Both sides of a second-order energy for a well between two plateaus

(a) A particle on the line has H = −d²/dx² + V with V = (15/4) tanh²x (ħ²/2m = 1). E₀ is its lowest energy. Put t = tanh x ∈ (−1, 1), so that t′ = 1 − t² and V = 15t²/4, which tends to 15/4 on the left and 15/4 on the right. Adding εO to V, with O = t − t² and small ε > 0, changes E₀ by ε⟨O⟩ − ε²χ to second order. Enclose χ.
(b) A particle on the line has H = −d²/dx² + V with V = 12 tanh²x (ħ²/2m = 1). Put t = tanh x ∈ (−1, 1), so that t′ = 1 − t² and V = 12t², which tends to 12 on the left and 12 on the right. The rest is as in (a).
(c) A particle on the line has H = −d²/dx² + V with V = 42 tanh²x (ħ²/2m = 1). Put t = tanh x ∈ (−1, 1), so that t′ = 1 − t² and V = 42t², which tends to 42 on the left and 42 on the right. The rest is as in (a).

Bounds are rounded outwards (lower ones down, upper ones up). Percentages come from the rounded numbers as printed.

(a) This is the Rosen–Morse problem, with the state φ = (sech x)^(3/2) and a gap Δ = 2 above it. Averaging over the normalized φ², (n + 3)⟨tⁿ⁺¹⟩ = n⟨tⁿ⁻¹⟩, so ⟨t⟩ = 0, ⟨t²⟩ = 1/4, ⟨t³⟩ = 0 and ⟨t⁴⟩ = 1/8. Then Q = O − ⟨O⟩ = −t² + t + 1/4 has the variance ⟨t⁴ − 2t³ + t²/2 + t/2 + 1/16⟩ = 1/8 + 1/8 + 1/16 = 5/16, and χ = (Qφ, (H − E₀)⁻¹Qφ) ≤ ⟨Q²⟩/Δ = 5/32 < 0.157.

For any g let J = 2⟨gQ⟩ − ⟨g′²⟩, with g′ = dg/dx, and Rφ = Qφ − (H − E₀)gφ. Then ⟨R⟩ = 0 and χ − J = (Rφ, (H − E₀)⁻¹Rφ), so J ≤ χ ≤ J + ⟨R²⟩/Δ.

Take g = 2t/5, so that R = 2t³ − t² − t + 1/4. With ⟨t⁵⟩ = 0 and ⟨t⁶⟩ = 5/64 as well,
  ⟨gQ⟩ = ⟨−2t³/5 + 2t²/5 + t/10⟩ = 1/10
  ⟨g′²⟩ = ⟨4t⁴/25 − 8t²/25 + 4/25⟩ = 1/50 − 2/25 + 4/25 = 1/10
  ⟨R²⟩ = ⟨4t⁶ − 4t⁵ − 3t⁴ + 3t³ + t²/2 − t/2 + 1/16⟩ = 5/16 − 3/8 + 1/8 + 1/16 = 1/8
so χ ≥ 1/5 − 1/10 = 1/10 = 0.1 and χ ≤ 1/10 + 1/16 = 13/80 < 0.163.

Take g = 2t/5 − t²/5, so that R = −12t⁴/5 + 2t³ + 9t²/5 − t − 3/20. With ⟨t⁷⟩ = 0 and ⟨t⁸⟩ = 7/128 as well,
  ⟨gQ⟩ = ⟨t⁴/5 − 3t³/5 + 7t²/20 + t/10⟩ = 1/40 + 7/80 = 9/80
  ⟨g′²⟩ = ⟨4t⁶/25 − 8t⁵/25 − 4t⁴/25 + 16t³/25 − 4t²/25 − 8t/25 + 4/25⟩ = 1/80 − 1/50 − 1/25 + 4/25 = 9/80
  ⟨R²⟩ = ⟨144t⁸/25 − 48t⁷/5 − 116t⁶/25 + 12t⁵ − t⁴/25 − 21t³/5 + 23t²/50 + 3t/10 + 9/400⟩ = 63/200 − 29/80 − 1/200 + 23/200 + 9/400 = 17/200
so χ ≥ 9/40 − 9/80 = 9/80 > 0.112 and χ ≤ 9/80 + 17/400 = 31/200 = 0.155.

So 0.112 ≤ χ ≤ 0.155, a gap of 34% of χ itself. Numerically (uncertified) χ ≈ 0.1267. On the same scale the lower bounds 0.100 and 0.112 miss it by 21% and 12%, and the upper bounds 0.157, 0.163 and 0.155 by 24%, 29% and 22%.

(b) This is the Rosen–Morse problem, with the state φ = sech³x and a gap Δ = 5 above it. Averaging over the normalized φ², (n + 6)⟨tⁿ⁺¹⟩ = n⟨tⁿ⁻¹⟩, so ⟨t⟩ = 0, ⟨t²⟩ = 1/7, ⟨t³⟩ = 0 and ⟨t⁴⟩ = 1/21. Then Q = O − ⟨O⟩ = −t² + t + 1/7 has the variance ⟨t⁴ − 2t³ + 5t²/7 + 2t/7 + 1/49⟩ = 1/21 + 5/49 + 1/49 = 25/147, and χ = (Qφ, (H − E₀)⁻¹Qφ) ≤ ⟨Q²⟩/Δ = 5/147 < 0.0341.

Take g = 3t/16, so that R = 3t³/2 − t² − t/2 + 1/7. With ⟨t⁵⟩ = 0 and ⟨t⁶⟩ = 5/231 as well,
  ⟨gQ⟩ = ⟨−3t³/16 + 3t²/16 + 3t/112⟩ = 3/112
  ⟨g′²⟩ = ⟨9t⁴/256 − 9t²/128 + 9/256⟩ = 3/1792 − 9/896 + 9/256 = 3/112
  ⟨R²⟩ = ⟨9t⁶/4 − 3t⁵ − t⁴/2 + 10t³/7 − t²/28 − t/7 + 1/49⟩ = 15/308 − 1/42 − 1/196 + 1/49 = 65/1617
so χ ≥ 3/56 − 3/112 = 3/112 > 0.0267 and χ ≤ 3/112 + 13/1617 = 901/25872 < 0.0349.

Take g = t/6 − t²/12, so that R = −3t⁴/2 + 4t³/3 + 2t²/3 − t/3 − 1/42. With ⟨t⁷⟩ = 0 and ⟨t⁸⟩ = 5/429 as well,
  ⟨gQ⟩ = ⟨t⁴/12 − t³/4 + 13t²/84 + t/42⟩ = 1/252 + 13/588 = 23/882
  ⟨g′²⟩ = ⟨t⁶/36 − t⁵/18 − t⁴/36 + t³/9 − t²/36 − t/18 + 1/36⟩ = 5/8316 − 1/756 − 1/252 + 1/36 = 16/693
  ⟨R²⟩ = ⟨9t⁸/4 − 4t⁷ − 2t⁶/9 + 25t⁵/9 − 47t⁴/126 − 32t³/63 + 5t²/63 + t/63 + 1/1764⟩ = 15/572 − 10/2079 − 47/2646 + 5/441 + 1/1764 = 109/7007
so χ ≥ 23/441 − 16/693 = 47/1617 > 0.0290 and χ ≤ 47/1617 + 109/35035 = 3382/105105 < 0.0322.

So 0.0290 ≤ χ ≤ 0.0322, a gap of 10% of χ itself. Numerically (uncertified) χ ≈ 0.03069. On the same scale the lower bounds 0.0267 and 0.0290 miss it by 13% and 5.5%, and the upper bounds 0.0341, 0.0349 and 0.0322 by 11%, 14% and 4.9%.

(c) This is the Rosen–Morse problem, with the state φ = sech⁶x and a gap Δ = 11 above it. Averaging over the normalized φ², (n + 12)⟨tⁿ⁺¹⟩ = n⟨tⁿ⁻¹⟩, so ⟨t⟩ = 0, ⟨t²⟩ = 1/13, ⟨t³⟩ = 0 and ⟨t⁴⟩ = 1/65. Then Q = O − ⟨O⟩ = −t² + t + 1/13 has the variance ⟨t⁴ − 2t³ + 11t²/13 + 2t/13 + 1/169⟩ = 1/65 + 11/169 + 1/169 = 73/845, and χ = (Qφ, (H − E₀)⁻¹Qφ) ≤ ⟨Q²⟩/Δ = 73/9295 < 0.00786.

Take g = 3t/40, so that R = 21t³/20 − t² − t/20 + 1/13. With ⟨t⁵⟩ = 0 and ⟨t⁶⟩ = 1/221 as well,
  ⟨gQ⟩ = ⟨−3t³/40 + 3t²/40 + 3t/520⟩ = 3/520
  ⟨g′²⟩ = ⟨9t⁴/1600 − 9t²/800 + 9/1600⟩ = 9/104000 − 9/10400 + 9/1600 = 63/13000
  ⟨R²⟩ = ⟨441t⁶/400 − 21t⁵/10 + 179t⁴/200 + 17t³/65 − 787t²/5200 − t/130 + 1/169⟩ = 441/88400 + 179/13000 − 787/67600 + 1/169 = 9361/718250
so χ ≥ 3/260 − 63/13000 = 87/13000 > 0.00669 and χ ≤ 87/13000 + 851/718250 < 0.00788.

So 0.00669 ≤ χ ≤ 0.00786, a gap of 16% of χ itself. Numerically (uncertified) χ ≈ 0.007400. On the same scale the lower bound misses it by 9.6%, and the upper bounds 0.00786 and 0.00788 by 6.2% and 6.5%.